Checking a proposed bound for the Majorana–Hubbard model on a graph of eight sites and eight bonds

The γᵢ are Hermitian, with γᵢγⱼ + γⱼγᵢ = 2δᵢⱼ, and act on 16 states, of both fermion parities. A string is a Hermitian product such as iγ₁γ₂, and squares to 1. A bound on the lowest eigenvalue E₀ is claimed by adding the numbered lines. Is the proof sound, and is the claim true?
  (a) H = 3iγ₁γ₂ + 2iγ₂γ₃ + 2iγ₂γ₄ − 2iγ₃γ₅ + 2iγ₄γ₆ − 2iγ₅γ₇ + 2iγ₆γ₇ + 3iγ₆γ₈ + γ₂γ₃γ₄γ₅ − γ₂γ₃γ₅γ₇
    (1) 3iγ₁γ₂ + 2iγ₂γ₃ + 2iγ₂γ₄ − γ₂γ₃γ₅γ₇ ≥ −3√2, as these anticommute
    (2) −2iγ₃γ₅ − 2iγ₅γ₇ ≥ −2√2, as these anticommute
    (3) γ₂γ₃γ₄γ₅ ≥ −1
    (4) 2iγ₄γ₆ + 2iγ₆γ₇ + 3iγ₆γ₈ ≥ −√17, as these anticommute
    Claim: E₀ ≥ −1 − 5√2 − √17
  (b) H = iγ₁γ₂ + 2iγ₂γ₃ + iγ₂γ₄ + iγ₃γ₅ + iγ₄γ₆ + iγ₅γ₇ + 2iγ₆γ₇ + iγ₆γ₈ + 2γ₂γ₄γ₆γ₇
    (1) iγ₁γ₂ + 2iγ₂γ₃ + 2γ₂γ₄γ₆γ₇ ≥ −3, as these anticommute
    (2) iγ₂γ₄ ≥ −1
    (3) iγ₃γ₅ + iγ₅γ₇ ≥ −√2, as these anticommute
    (4) 2iγ₆γ₇ + iγ₆γ₈ ≥ −√5, as these anticommute
    Claim: E₀ ≥ −4 − √2 − √5

Proved bounds are rounded outwards (lower ones down, upper ones up). Percentages come from the rounded numbers as printed.

(a) Line by line:
(1) iγ₂γ₃ and γ₂γ₃γ₅γ₇ commute, and leave the cross term 2(2iγ₂γ₃)(−γ₂γ₃γ₅γ₇) = 4iγ₅γ₇. The square is 18 + 4iγ₅γ₇, so the minimum is −√22, not −3√2.
(2) (−2iγ₃γ₅ − 2iγ₅γ₇)² = 8, so the minimum is −2√2.
(3) (γ₂γ₃γ₄γ₅)² = 1, so the minimum is −1.
(4) (2iγ₄γ₆ + 2iγ₆γ₇ + 3iγ₆γ₈)² = 17, so the minimum is −√17.
The left sides add up to H. With line (1) corrected, the argument proves only E₀ ≥ −√22 − 2√2 − 1 − √17 = −1 − 2√2 − √17 − √22 ≥ −12.6420, against the claimed −1 − 5√2 − √17 ≈ −12.1942.

For an upper bound, start from the uniform mixture with iγ₃γ₅ = 1, iγ₂γ₇ = iγ₆γ₈ = −1. With c = cos θ and s = sin θ, U = exp(iθG/2) has U†PU = cP + i·sPG if P anticommutes with G. Apply U in turn for
  G = iγ₂γ₅, c₁ = 3/5, s₁ = −4/5
  G = γ₁γ₃γ₅γ₇, c₂ = 3/5, s₂ = −4/5
  G = γ₃γ₄γ₅γ₇, c₃ = 21/29, s₃ = −20/29
  G = iγ₄γ₈, c₄ = 15/17, s₄ = 8/17
Only products of the fixed strings have nonzero means in the starting state, so ⟨iγ₁γ₂⟩ = s₂ = −4/5, ⟨iγ₂γ₃⟩ = s₁c₂c₃ = −252/725, ⟨iγ₂γ₄⟩ = c₂s₃c₄ = −180/493, ⟨iγ₃γ₅⟩ = c₁ = 3/5, ⟨iγ₄γ₆⟩ = −s₄ = −8/17, ⟨iγ₅γ₇⟩ = −s₁ = 4/5, ⟨iγ₆γ₇⟩ = 0, ⟨iγ₆γ₈⟩ = −c₄ = −15/17, ⟨γ₂γ₃γ₄γ₅⟩ = c₁c₂s₃c₄ = −108/493, ⟨γ₂γ₃γ₅γ₇⟩ = c₂c₃ = 63/145. This gives ⟨H⟩ = 3·(−4/5) + 2·(−252/725) + 2·(−180/493) − 2·(3/5) + 2·(−8/17) − 2·(4/5) + 3·(−15/17) − 108/493 − 63/145 ≤ −10.8671. That does not contradict the claim.

On any set of mutually anticommuting strings P, Σ⟨P⟩² ≤ 1, because the operator Σ⟨P⟩P has the mean Σ⟨P⟩² and squares to that same number. These inequalities can be added with weights. The weighted sets
  6 × {iγ₁γ₂, iγ₂γ₃, iγ₂γ₄}
  5 × {iγ₃γ₅, iγ₅γ₇}
  3 × {iγ₁γ₂, γ₂γ₃γ₄γ₅, γ₂γ₃γ₅γ₇}
  7 × {iγ₄γ₆, iγ₆γ₇, iγ₆γ₈}
add up to 9⟨iγ₁γ₂⟩² + 6⟨iγ₂γ₃⟩² + 6⟨iγ₂γ₄⟩² + 5⟨iγ₃γ₅⟩² + 7⟨iγ₄γ₆⟩² + 5⟨iγ₅γ₇⟩² + 7⟨iγ₆γ₇⟩² + 7⟨iγ₆γ₈⟩² + 3⟨γ₂γ₃γ₄γ₅⟩² + 3⟨γ₂γ₃γ₅γ₇⟩² ≤ 21. By Cauchy–Schwarz, with each squared coupling divided by its coefficient in that sum,
  ⟨H⟩² ≤ 21·(9/9 + 4/6 + 4/6 + 4/5 + 4/7 + 4/5 + 4/7 + 9/7 + 1/3 + 1/3) = 738/5,
so E₀ ≥ −12.1491. The claim is true, though its proof was not sound.

Hence −12.1491 ≤ E₀ ≤ −10.8671, a gap of 12% of the trial energy's depth below the spectrum's mean (at 0). Numerically (uncertified) E₀ ≈ −11.7556, so the upper bound has 69% of the slack.

(b) Line by line:
(1) (iγ₁γ₂ + 2iγ₂γ₃ + 2γ₂γ₄γ₆γ₇)² = 9, so the minimum is −3.
(2) (iγ₂γ₄)² = 1, so the minimum is −1.
(3) (iγ₃γ₅ + iγ₅γ₇)² = 2, so the minimum is −√2.
(4) (2iγ₆γ₇ + iγ₆γ₈)² = 5, so the minimum is −√5.
The left sides add up to H − (iγ₄γ₆), not to H. With the missing term bounded by its size, the argument proves only E₀ ≥ −3 − 1 − √2 − √5 − 1 = −5 − √2 − √5 ≥ −8.6503, against the claimed −4 − √2 − √5 ≈ −7.6503.

For an upper bound, start from the uniform mixture with iγ₂γ₄ = iγ₃γ₅ = iγ₆γ₇ = −1. Apply U in turn for
  G = iγ₂γ₅, c₁ = 15/17, s₁ = 8/17
  G = iγ₄γ₇, c₂ = 15/17, s₂ = 8/17
  G = γ₁γ₄γ₆γ₇, c₃ = 24/25, s₃ = 7/25
  G = iγ₇γ₈, c₄ = 24/25, s₄ = 7/25
Then ⟨iγ₁γ₂⟩ = −c₁s₃ = −21/85, ⟨iγ₂γ₃⟩ = −s₁ = −8/17, ⟨iγ₂γ₄⟩ = −c₁c₂c₃ = −216/289, ⟨iγ₃γ₅⟩ = −c₁ = −15/17, ⟨iγ₄γ₆⟩ = −s₂ = −8/17, ⟨iγ₅γ₇⟩ = −s₁s₂c₃c₄ = −36864/180625, ⟨iγ₆γ₇⟩ = −c₂c₄ = −72/85, ⟨iγ₆γ₈⟩ = −c₂s₄ = −21/85, ⟨γ₂γ₄γ₆γ₇⟩ = −c₁c₃c₄ = −1728/2125. This gives ⟨H⟩ = −21/85 + 2·(−8/17) − 216/289 − 15/17 − 8/17 − 36864/180625 + 2·(−72/85) − 21/85 + 2·(−1728/2125) ≤ −7.0602. That does not contradict the claim.

The weighted sets
  3 × {iγ₁γ₂, iγ₂γ₃, iγ₂γ₄}
  3 × {iγ₃γ₅, iγ₅γ₇}
  1 × {iγ₅γ₇, iγ₆γ₇}
  6 × {iγ₁γ₂, iγ₂γ₃, γ₂γ₄γ₆γ₇}
  5 × {iγ₄γ₆, iγ₆γ₇, iγ₆γ₈}
add up to 9⟨iγ₁γ₂⟩² + 9⟨iγ₂γ₃⟩² + 3⟨iγ₂γ₄⟩² + 3⟨iγ₃γ₅⟩² + 5⟨iγ₄γ₆⟩² + 4⟨iγ₅γ₇⟩² + 6⟨iγ₆γ₇⟩² + 5⟨iγ₆γ₈⟩² + 6⟨γ₂γ₄γ₆γ₇⟩² ≤ 18. By Cauchy–Schwarz,
  ⟨H⟩² ≤ 18·(1/9 + 4/9 + 1/3 + 1/3 + 1/5 + 1/4 + 4/6 + 1/5 + 4/6) = 577/10,
so E₀ ≥ −7.5961. The claim is true, though its proof was not sound.

Hence −7.5961 ≤ E₀ ≤ −7.0602, a gap of 7.6% of the trial energy's depth below the spectrum's mean (at 0). Numerically E₀ ≈ −7.2185, so the lower bound has 70% of the slack.